Is there a gap in a chain of 3 species with biased exchange?

Each site of an infinite chain has the states |0⟩, |1⟩, |2⟩, and H = Σhᵢ, where hᵢ acts on 2 consecutive sites as P₁ + P₂ + P₃ + P₄, with orthogonal projectors on
P₁: 2|01⟩ − 3|10⟩
P₂: 2|02⟩ − |20⟩
P₃: |12⟩ − 2|21⟩
P₄: |11⟩
Bound Δ, the infimum of the positive spectrum over all finite defects and domain walls between zero-energy states.

Lower bounds on the levels εₘ are rounded down.

The moves conserve the counts N(1) and N(2). Up to period 3, the repeating patterns on which no term acts are 0 and 2.

Upper bounds. H maps a finite defect in such patterns only to other shapes and positions of it, and any positive level among these is at least Δ (z is the Bloch phase per step, tried at ±1). A search of hundreds of defects for low levels gave these examples:
- …000 2 000… only hops, in steps of 1. On it 5H = 5 − 2z − 2z⁻¹. At z = 1 this is 1/5.
- …000 1 000… only hops, in steps of 1. On it 13H = 13 − 6z − 6z⁻¹. At z = 1 this is 1/13.

On 3 sites, h₁+h₂ splits the strings on which it acts into connected classes:
001 010 100: [[4,−6,0], [−6,13,−6], [0,−6,9]]/13, eigenvalues 0, 7/13, 19/13
002 020 200 (and 2 more with this spectrum): [[4,−2,0], [−2,5,−2], [0,−2,1]]/5, eigenvalues 0, 3/5, 7/5
011 101 110: [[17,−6,0], [−6,13,−6], [0,−6,22]]/13, eigenvalues 7/13, 19/13, 2
012 021 102 120 201 210: [[33,−26,−30,0,0,0], [−26,104,0,0,−26,0], [−30,0,97,−26,0,0], [0,0,−26,26,0,−26], [0,−26,0,0,33,−30], [0,0,0,−26,−30,97]]/65, characteristic polynomial x(x − 2)(325x² − 650x + 177)², eigenvalues 0, (65 − 2√481)/65 (×2), (65 + 2√481)/65 (×2), 2
111: 2
112 121 211: [[6,−2,0], [−2,5,−2], [0,−2,9]]/5, eigenvalues 3/5, 7/5, 2

Lower bounds. Let εₘ be the least nonzero level of m consecutive terms with open ends. Terms more than 1 apart commute, so their products are ≥ 0, and ‖h‖ ≤ 1. Squaring the block and adding its translates, as Knabe did, then gives Δ ≥ (mεₘ − 1)/(m − 1), which no length below makes positive. A semidefinite program also looks for a γ for which H² − γH splits into positive m-term pieces and positive distant products, so Δ ≥ γ.
m | largest matrix | εₘ ≥ | in the class of | unknowns in the program | γ | seconds
2 | 6 | 0.3251 | 012 | 4 | fails (≈ −0.35) | 0.02
3 | 12 | 0.1540 | 0012 | 40 | fails (≈ −0.064) | 0.03
4 | 30 | 0.0809 | 00122 | 312 | fails (≈ −0.013) | 0.1
5 | 90 | 0.0419 | 000122 | 2336 | fails (≈ −0.0058) | 4
6 | 210 | 0.0261 | 0001222 | – | not run | 0.2

So Δ ≤ 1/13, and none of these lower bounds is positive.